Ising model on the 1/5-depleted square lattice, with J₁, J₁′, J₂, J₃, J₃′ and J₄

The infinite 1/5-depleted square lattice consists of the integer points (x, y) with x + 2y not divisible by 5, with metric R² = x² + y². Each site has a spin σ = ±1, and H = Σ J σᵢσⱼ, counting each pair once, with couplings labelled by symmetry class.

class | R² | example | pairs per site
1 | 1 | (1,0) to (2,0) | 1
1′ | 1 | (0,1) to (1,1) | 1/2
2 | 2 | (1,0) to (0,1), ends share no class-1 neighbours | 1
3 | 4 | (1,0) to (3,0), a site at its midpoint | 1
3′ | 4 | (−1,0) to (1,0), no site at its midpoint | 1/2
4 | 5 | (−1,0) to (1,1) | 1

Bound the ground-state energy per site, E₀, for (J₁, J₁′, J₂, J₃, J₃′, J₄) = (4, 1, −1, 1, −1, −1), (−3, 3, −1, 1, −1, 1), (−3, 2, 1, −1, 1, 1), (4, 2, −2, 3, 4, 4) and (4, 1, −2, −1, −1, −1).

With spatial averages C = ⟨σᵢσⱼ⟩, the energy per site is E = J₁C₁ + (1/2)J₁′C₁′ + J₂C₂ + J₃C₃ + (1/2)J₃′C₃′ + J₄C₄. An inequality that holds in every state of a small cluster can be averaged over all the cluster's symmetry images. That makes it a linear constraint on these moments in any configuration, periodic or not. Below, a, b, c, … are the values on a cluster's sites, in order, and brackets give the classes of their pairs. Each step adds a constraint that the last optimum violates, and minimizes E again. The steps were picked from a wider search, with the final certificate known.

For (4, 1, −1, 1, −1, −1), E = 4C₁ + (1/2)C₁′ − C₂ + C₃ − (1/2)C₃′ − C₄. Term by term, E ≥ −8 at the moments (C₁, C₁′, C₂, C₃, C₃′, C₄) = (−1, −1, 1, −1, 1, 1).
On the right triangle a (−1,0), b (1,0), c (1,1) [bc in class 1; ab in 3′; ac in 4], ⟨(b+c−a)²⟩ = 3 + 2C₁ − 2C₃′ − 2C₄ ≥ 1, as the sum is odd, so L₁ = 1 + C₁ − C₃′ − C₄ ≥ 0. It was −2 at the last optimum; now linear programming gives E ≥ −7 at (−1, −1, 1, −1, −1, 1).
On the straight row a (1,0), b (2,0), c (3,0) [ab in 1; bc in 1′; ac in 3], (a+b+c)² ≥ 1 gives L₂ = 1 + C₁ + C₁′ + C₃ ≥ 0. It was −2; now E ≥ −6 at (−1, 1, 1, −1, −1, 1).
On (1,0), (0,1), (1,1) [ac in 1; bc in 1′; ab in 2], (a−b+c)² ≥ 1 gives L₃ = 1 + C₁ − C₁′ − C₂ ≥ 0. It was −2; now E ≥ −5 at (−1, −1, 1, 1, −1, 1).
On (0,1), (1,1), (0,3) [ab in 1′; ac in 3; bc in 4], (a+b−c)² ≥ 1 gives L₄ = 1 + C₁′ − C₃ − C₄ ≥ 0. It was −2; now E ≥ −9/2 at (−1, 0, 0, 0, −1, 1).
The certificate is E + 9/2 = (1/2)L₁ + (5/4)L₂ + L₃ + (1/4)L₄ + (5/4)(1 + C₁) + (1/4)(1 − C₄), in which no term is negative. From above, a search of periodic cells suggests σ = −1 only where 2x − y ≡ 1, 4, 7, 8 mod 10 (8-site cell). Per cell 8 of 8, 2 of 4, 4 of 8, 4 of 8, 4 of 4 and 0 of 8 pairs are antiparallel, which matches the optimum, so E₀ = −9/2.
Relative to the ordering energy (a uniformly random configuration’s energy minus this one’s), 9/2, the gap went 78%, 56%, 33%, 11%, 0, and dropping one constraint reopens it to 22% (L₁), 56% (L₂), 33% (L₃) or 11% (L₄). For general couplings the multipliers are −J₃′/2 on L₁, (J₁′ − 2J₂ + 2J₃)/4 on L₂, −J₂ on L₃, (J₁′ − 2J₂ − 2J₃)/4 on L₄, (4J₁ − J₁′ + 6J₂ − 2J₃ + 2J₃′)/4 on (1 + C₁) and (2J₂ + 2J₃ + 2J₃′ − J₁′ − 4J₄)/4 on (1 − C₄). Varying J₃ alone, the proof holds for 1/2 ≤ J₃ ≤ 3/2. Below 1/2 the structure is beaten by σ = −1 only where x + y ≡ 0 mod 2 (8-site cell), with moments (−1, −1, 1, 1, 1, −1).

For (−3, 3, −1, 1, −1, 1), E = −3C₁ + (3/2)C₁′ − C₂ + C₃ − (1/2)C₃′ + C₄. With L₁ to L₄, E ≥ −8 at (1, −1, 1, −1, 1, −1).
On the sites of L₃, (b+c−a)² ≥ 1 gives L₅ = 1 − C₁ + C₁′ − C₂ ≥ 0. It was −2; now E ≥ −6 at (1, −1, −1, −1, 1, −1).
On the sites of L₁, (a−b+c)² ≥ 1 gives L₆ = 1 − C₁ − C₃′ + C₄ ≥ 0. It was −2; now E ≥ −5 at (1, −1, −1, −1, −1, −1).
On the sites of L₄, (a+b+c)² ≥ 1 gives L₇ = 1 + C₁′ + C₃ + C₄ ≥ 0. It was −2; now E ≥ −4 at (1, −1, −1, −1, 1, 1).
The certificate is E + 4 = L₅ + (1/2)L₆ + (1/2)L₇ + (3/2)(1 − C₁) + (1/2)(1 + C₃). Take σ = −1 only where 3x + y ≡ 1, 2, 8, 9 mod 10 (8-site cell). Per cell 0 of 8, 4 of 4, 8 of 8, 8 of 8, 0 of 4 and 0 of 8 pairs are antiparallel, which matches the optimum, so E₀ = −4.
Relative to the ordering energy, 4, the gap went 100%, 50%, 25%, 0, and dropping one constraint reopens it to 50% (L₅), 25% (L₆) or 25% (L₇). For general couplings the multipliers are −J₂ on L₅, −J₃′/2 on L₆, (J₃′ + 2J₄)/2 on L₇, (2J₂ + J₃′ − 2J₁)/2 on (1 − C₁), (J₁′ + 2J₂ − J₃′ − 2J₄)/2 on (1 + C₁′) and (2J₃ − J₃′ − 2J₄)/2 on (1 + C₃). Varying J₄ alone, the proof holds for 1/2 ≤ J₄ ≤ 1.

For (−3, 2, 1, −1, 1, 1), E = −3C₁ + C₁′ + C₂ − C₃ + (1/2)C₃′ + C₄. With L₁ to L₇, E ≥ −15/2 at (1, −1, −1, 1, −1, −1).
On the sites of L₂, (b+c−a)² ≥ 1 gives L₈ = 1 − C₁ + C₁′ − C₃ ≥ 0. It was −2; now E ≥ −11/2 at (1, 0, −1, 0, −1, −1).
On the sites of L₃, (a+b−c)² ≥ 1 gives L₉ = 1 − C₁ − C₁′ + C₂ ≥ 0. It was −1; now E ≥ −9/2 at (1, 0, 0, 0, −1, −1).
The certificate is E + 9/2 = (1/2)L₇ + (3/2)L₈ + L₉ + (1/2)(1 − C₁) + (1/2)(1 + C₃′) + (1/2)(1 + C₄). Take σ = −1 only where 2x − y ≡ 1, 2, 3, 4 mod 10 (8-site cell). Per cell 0 of 8, 2 of 4, 4 of 8, 4 of 8, 4 of 4 and 8 of 8 pairs are antiparallel, which matches the optimum, so E₀ = −9/2.
Relative to the ordering energy, 9/2, the gap went 67%, 22%, 0, and dropping one constraint reopens it to 22% (L₇), 67% (L₈) or 22% (L₉). The simpler choice of σ = +1 everywhere has moments (1, 1, 1, 1, 1, 1), so the certificate's nonzero terms are L₇ = 4, 1 + C₃′ = 2 and 1 + C₄ = 2, and it lies (1/2)·4 + (1/2)·2 + (1/2)·2 = 4 above the lower bound.

For (4, 2, −2, 3, 4, 4), E = 4C₁ + C₁′ − 2C₂ + 3C₃ + 2C₃′ + 4C₄. With L₁ to L₉, E ≥ −10 at (−1, −1, 1, 1, −1, −1).
On the sites of L₁, (a+b+c)² ≥ 1 gives L₁₀ = 1 + C₁ + C₃′ + C₄ ≥ 0. It was −2; now E ≥ −7 at (0, 0, 1, −1, −1, 0).
On (−1,0), (1,0), (0,1) [ac, bc in 2; ab in 3′], (a+b−c)² ≥ 1 gives L₁₁ = 1 − 2C₂ + C₃′ ≥ 0. It was −2; now E ≥ −20/3 at (−1/3, 1/3, 1/3, −1, −1/3, −1/3).
On a (0,−1), b (−1,0), c (1,0), d (−1,1), e (0,1), f (1,1) [cf, de in 1; bd, ef in 1′; ab, ac, be, ce in 2; df in 3; ae, bc in 3′; ad, bf in 4; af, cd in a further class 4′, with R² = 5], ⟨(2a−b−c+2d+e+f)²⟩ = 12 + 2C₁ − 2C₁′ − 12C₂ + 4C₃ + 6C₃′ + 6C₄, so L₁₂ = 6 + C₁ − C₁′ − 6C₂ + 2C₃ + 3C₃′ + 3C₄ ≥ 0. It was −2/3; now E ≥ −86/13 at (−5/13, 5/13, 3/13, −1, −3/13, −5/13).
On (0,1), (2,1), (1,3) [ab in 3; bc in 4; ac in 4′], (a+b+c)² ≥ 1 gives 1 + C₃ + C₄ + C₄′ ≥ 0. On a (0,−1), b (−1,0), c (1,0), d (0,1), e (1,1) [ce in 1; de in 1′; ab, ac, bd, cd in 2; ad, bc in 3′; be in 4; ae in 4′], ⟨(b+c+e−a−d)²⟩ = 5 + 2C₁ − 2C₁′ − 8C₂ + 4C₃′ + 2C₄ − 2C₄′ ≥ 1, so 2 + C₁ − C₁′ − 4C₂ + 2C₃′ + C₄ − C₄′ ≥ 0. Adding these two cancels C₄′ and leaves L₁₃ = 3 + C₁ − C₁′ − 4C₂ + C₃ + 2C₃′ + 2C₄ ≥ 0. It was −12/13; now E ≥ −13/2 at (−1/2, 1/2, 0, −1, 0, −1/2).
The certificate is E + 13/2 = (5/8)L₂ + (3/2)L₃ + 2L₇ + (7/4)L₁₀ + (1/8)L₁₃ + (1/4)(1 + C₃). Take σ = −1 only where 2x − y ≡ 1, 2, 7, 8, 13, 14, 16, 19 mod 20 (16-site cell). Per cell 12 of 16, 2 of 8, 8 of 16, 16 of 16, 4 of 8 and 12 of 16 pairs are antiparallel, which matches the optimum, so E₀ = −13/2.
Relative to the ordering energy, 13/2, the gap went 54%, 7.7%, 2.6%, 1.8%, 0, and dropping one constraint reopens it to 13% (L₂), 23% (L₃), 15% (L₇), 54% (L₁₀) or 1.8% (L₁₃). As C₄ = −1/2 − (5/8)L₂ + (1/2)L₃ + L₇ + (1/4)L₁₀ − (1/8)L₁₃ − (1/4)(1 + C₃), any configuration within ε of E₀ has −1/2 − ε ≤ C₄ ≤ −1/2 + (1/2)ε.

For (4, 1, −2, −1, −1, −1), E = 4C₁ + (1/2)C₁′ − 2C₂ − C₃ − (1/2)C₃′ − C₄. With L₁ to L₁₃, E ≥ −7 at (−1, −1, 1, 1, 1, −1).
The certificate is E + 7 = (1/2)L₁ + (1/2)L₄ + (7/2)(1 + C₁) + 2(1 − C₂) + (1/2)(1 − C₃). Take σ = −1 only where x + y ≡ 0 mod 2 (8-site cell). Per cell 8 of 8, 4 of 4, 0 of 8, 0 of 8, 0 of 4 and 8 of 8 pairs are antiparallel, which matches the optimum, so E₀ = −7.
For general couplings the multipliers are −J₃′/2 on L₁, (J₃′ − 2J₄)/2 on L₄, (2J₁ + J₃′)/2 on (1 + C₁), (J₁′ − J₃′ + 2J₄)/2 on (1 + C₁′), −J₂ on (1 − C₂) and (2J₄ − 2J₃ − J₃′)/2 on (1 − C₃). Varying J₄ alone, the proof holds for −1 ≤ J₄ ≤ −1/2.

The searches whose results were kept took 0.04 s, with candidate clusters and inequalities already listed.